Weighted Anderson clusters for the spin-(1, 3/2, 1) Heisenberg trimerized chain with biquadratic exchange

Each cell n ∈ ℤ has spins aₙ, bₙ and cₙ of lengths 1, 3/2 and 1 (ħ = 1), and

H = Σₙ [aₙ·bₙ + bₙ·cₙ + 0.5 [cₙ·aₙ₊₁ + (aₙ·bₙ)² + (bₙ·cₙ)²] + 0.25 (cₙ·aₙ₊₁)²].

Bound the ground-state energy per cell, e, by sharing each coupling among its copies in a finite cluster, equally and then optimally.

Gaps come from the printed, rounded bounds.

If the translates of K add up to H, then e is at least K's lowest level. All bounds are verified and rounded outwards. On the consecutive sites a₁, b₁, c₁, a₂ (written a₁…a₂), equal shares give

K = a₁·b₁ + b₁·c₁ + (1/2) [c₁·a₂ + (a₁·b₁)² + (b₁·c₁)²] + (1/4) (c₁·a₂)².

The sectors of K begin at −0.810 for total spin ½ (5 multiplets), −0.653 for 3/2 (7), −0.194 for 5/2 (6), 1.485 for 7/2 (3) and 6 for 9/2 (1). So e ≥ −0.810.

On a₁…b₂, equal shares give

K = (1/2) [a₁·b₁ + a₂·b₂ + c₁·a₂ + (b₁·c₁)²] + b₁·c₁ + (1/4) [(a₁·b₁)² + (a₂·b₂)² + (c₁·a₂)²].

The lowest sectors of K begin at −0.566 for total spin 0 (7 multiplets), −0.616 for 1 (18), −0.704 for 2 (21) and −0.363 for 3 (17). So e ≥ −0.704.

The lowest multiplet has ⟨a₁·b₁⟩ = −1.21 and ⟨a₂·b₂⟩ = −1.14; ⟨(a₁·b₁)²⟩ = 1.94 and ⟨(a₂·b₂)²⟩ = 1.57. To first order, moving part of a positive coupling to a copy with a higher mean raises the level, though the joint optimum need not follow this for every copy. Optimizing and rounding gives

K = 0.66 a₁·b₁ + 0.34 a₂·b₂ + b₁·c₁ + 0.5 c₁·a₂ + 0.32 (a₁·b₁)² + 0.18 (a₂·b₂)² + 0.5 (b₁·c₁)² + 0.25 (c₁·a₂)².

The lowest sectors of K begin at −0.551 for total spin 0, −0.606 for 1, −0.696 for 2 and −0.341 for 3. So e ≥ −0.696.

Matrix-product states of bond dimension χ give e ≤ −0.416 (χ = 2), −0.552 (χ = 4), −0.602 (χ = 8), −0.605 (χ = 16) and −0.606 (χ = 32 to 48). For 7 of the 14 clusters tried, picked by their results, the table has the lower bound with equal shares, that level's total spin, and the bound with optimized shares. A gap is the distance to −0.606 as a fraction of that bound's depth below the infinite-temperature energy of 17/6.

cluster | spins | states | equal shares | total spin | gap | optimized | gap | time
a₁…a₂ | 4 | 108 | −0.810 | ½ | 5.9% | −0.810 | 5.9% | 0.01 s
c₁…a₃ | 5 | 324 | −0.771 | ½ | 4.8% | −0.771 | 4.8% | 0.01 s
a₁…b₂ | 5 | 432 | −0.704 | 2 | 2.8% | −0.696 | 2.6% | 0.04 s
b₁…c₂ | 5 | 432 | −0.704 | 2 | 2.8% | −0.696 | 2.6% | 0.03 s
a₁…c₂ | 6 | 1296 | −0.700 | 2 | 2.7% | −0.661 | 1.6% | 0.07 s
b₁…b₃ | 7 | 5184 | −0.729 | 5/2 | 3.6% | −0.659 | 1.5% | 0.3 s
a₁…b₃ | 8 | 15552 | −0.673 | 5/2 | 1.9% | −0.645 | 1.1% | 1 s

So −0.645 ≤ e ≤ −0.606. The lower bound comes from the row a₁…b₃, whose shares are listed below. Optimized, a₁…c₂ already beats the −0.673 of eight spins with equal shares. The cluster c₁…a₃, which cuts b₁·c₁, (b₁·c₁)² on the left and a₃·b₃, (a₃·b₃)² on the right, leaves an optimized gap of 0.165, which is 1.8 times the 0.090 of a₁…b₂, which cuts c₀·a₁, (c₀·a₁)² on the left and b₂·c₂, (b₂·c₂)² on the right. On a₁…c₂ optimizing gains 0.039. With the rest kept equal, reweighting aₙ·bₙ and bₙ·cₙ alone recovers 65% of the unrounded gain; (aₙ·bₙ)² and (bₙ·cₙ)² alone, 99% (separate gains need not add up).

On a₁…b₃, the rounded shares below, listed from left to right, prove e ≥ −0.645. At the optimum, some state of the lowest level gives all copies of a term one mean. The means are uncertified.

term | copies' means at equal shares | new shares | common mean at the optimum | trial state
aₙ·bₙ | −1.19, −1.29, −1.09 | 0.28, 0.62, 0.1 | −1.205 | −1.228
bₙ·cₙ | −1.23, −1.16 | 0.46, 0.54 | −1.217 | −1.228
cₙ·aₙ₊₁ | −0.99, −0.74 | 0.34, 0.16 | −0.906 | −0.895
(aₙ·bₙ)² | 1.79, 2.24, 1.39 | 0.12, 0.32, 0.06 | 1.858 | 1.931
(bₙ·cₙ)² | 1.90, 1.67 | 0.22, 0.28 | 1.894 | 1.931
(cₙ·aₙ₊₁)² | 1.52, 1.28 | 0.2, 0.05 | 1.420 | 1.469

Periodic rings have the uncertified energies per cell −0.6113 for 2 cells (inside [−0.645, −0.606]) and −0.6034 for 3 (above).

With coupling J on (cₙ·aₙ₊₁)², the cluster a₁…b₂ has these rounded best shares. The upper bounds use χ ≤ 16.

J | equal-share bound | shares of aₙ·bₙ | (aₙ·bₙ)² | e ≥ | e ≤
0.125 | −0.884 | 0.8, 0.2 | 0.35, 0.15 | −0.878 | −0.798
0.375 | −0.542 | 0.55, 0.45 | 0.3, 0.2 | −0.529 | −0.428
0.5 | −0.391 | 0.5, 0.5 | 0.3, 0.2 | −0.371 | −0.262
0.75 | −0.107 | 0.45, 0.55 | 0.3, 0.2 | −0.076 | 0.047